Closed-walk bounds for the Γ-matrix Kitaev model on the square-hexagon-dodecagon lattice with the short diagonals of its dodecagons, K = (2, 2, 3, 1)

Spins 3/2, each with five anticommuting Hermitian matrices Γ that square to 1, sit on the infinite square-hexagon-dodecagon lattice with the short diagonals of its dodecagons. Its 2D cell has twelve sites (A1 to A12), and A9(1,0) is A9 shifted by (1,0) cells. Each cell's 30 bonds form four symmetry classes:
class 1, K₁ = 2: A1–A9(1,0), A2–A12(1,0), A3–A11(1,−1), A4–A10(0,1), A5–A6(−1,1), A7–A8(0,−1) (making dimers)
class 2, K₂ = 2: A1–A2, A3–A6, A4–A8, A5–A11, A7–A10, A9–A12 (making dimers)
class 3, K₃ = 3: A1–A3, A2–A8, A4–A11, A5–A12, A6–A7, A9–A10 (making dimers)
class 4, K₄ = 1: A1–A6, A1–A8, A2–A3, A2–A4, A3–A7, A4–A5, A5–A9, A6–A10, A7–A9, A8–A11, A10–A12, A11–A12 (short diagonals, making hexagons)
A site uses a different Γ for each of its bonds in H = Σ K ΓᵢΓⱼ. Bound the ground-state energy per site, e, without assuming a flux sector.

Bounds are rounded outwards (lower ones down, upper ones up), and any percentage after “over” down. Gaps come from the printed bounds.

Kitaev's mapping turns H into free Majorana fermions with conserved bond signs uᵢⱼ = −uⱼᵢ = ±1. For the best signs, e = −⟨|ε|⟩/2, averaged over the eigenvalues ε of Mᵢⱼ = iKuᵢⱼ. Row sums show |ε| ≤ 9. The moments μₙ = ⟨εⁿ⟩ count closed walks, and odd loops cancel against their reverses. Let w₁, w₂, w₃ be the mean product of iu around these loops, from −1 (π flux) to 1:
w₁: A1–A3–A2–A8, six squares a cell
w₂: A1–A2–A12(1,0)–A9(1,0), three squares a cell
w₃: A1–A2–A3–A6, six squares a cell
With ΣK² = 19 at A1,
  μ₂ = 19
  μ₄ = 607 + 36w₁ + 32w₂ + 16w₃
  μ₆ = 22687 + 2808w₁ + 2880w₂ + 1368w₃ + 1280v
where −1 ≤ v ≤ 1 averages the 46 further loops a cell that 6 steps can trace.

Cauchy–Schwarz gives e ≥ −√μ₂/2 ≥ −2.1795. An even polynomial that touches t = |ε| from above at 3 and 6 uses more:
  32076 + 6075t² − 108t⁴ + t⁶ − 26244t = (t − 3)²(t − 6)²(99 + 18t + t²) ≥ 0.
Averaging gives 26244⟨|ε|⟩ ≤ 104632 − 1080w₁ − 576w₂ − 360w₃ + 1280v, which is at most 107928, at w₁ = −1, w₂ = −1, w₃ = −1 and v = 1. So e ≥ −1499/729 > −2.0563.

For a trial sector, take u = 1 along each bond as listed, but −1 on A3–A11(1,−1), A7–A8(0,−1), A9–A12, A4–A11, A1–A6 and A2–A3, repeated in every cell. Then w₁ = −1, w₂ = −1 and w₃ = −1/3, and this sector has μ₄ = 1601/3 and μ₆ = 17227. Hölder's inequality gives e ≤ −√(μ₂³/μ₄)/2 ≤ −1.7925, and polynomials under |ε| of degree 8 and 60 give −1.9568 and −2.0164. An uncertified band sum is −2.0164.

Any even polynomial above |ε| on [0, 9] bounds e from below once every loop is given its worst flux. A linear program picks one of each degree, and Sturm's theorem checks it. The last two columns describe the uncertified optimum, and like the gap they use the loop relations.
degree | loop types | e ≥ | with loop relations | relative gap to −2.0164 | touches at t | w₁, w₂, w₃
2 | 0 | −2.1795 | −2.1795 | 8.1% | 4.4 | –
4 | 3 | −2.1242 | −2.1242 | 5.3% | 4.0, 9.0 | −1, −1, −1
6 | 11 | −2.0560 | −2.0457 | 1.5% | 2.7, 5.7 | −1, −1, −1
8 | 55 | −2.0560 | −2.0390 | 1.1% | 2.6, 5.6, 9.0 | −1, −1, −1
10 | 288 | −2.0560 | −2.0262 | 0.49% | 2.1, 4.7, 6.1 | −0.96, −0.96, −0.95
The 5364 loop relations at degree 10 are among the linear inequalities that follow when two loops' signs fix that of a third.

The best lower bound is the table's entry for degree 10 with loop relations, from a separate polynomial that isn't printed. So −2.0262 ≤ e ≤ −2.0164. At degree 10 with the loop relations, w₁ ≥ −0.46 would force e ≥ −2.0161, so over 73% of those squares have π flux; and w₂ ≥ −0.27 would force e ≥ −2.0161, so over 63% of those squares have π flux; and w₃ ≥ 0.37 would force e ≥ −2.0162, so over 31% of those squares have π flux. The 0.0098 between the bounds is too wide for this energy argument to fix the sign of w₃.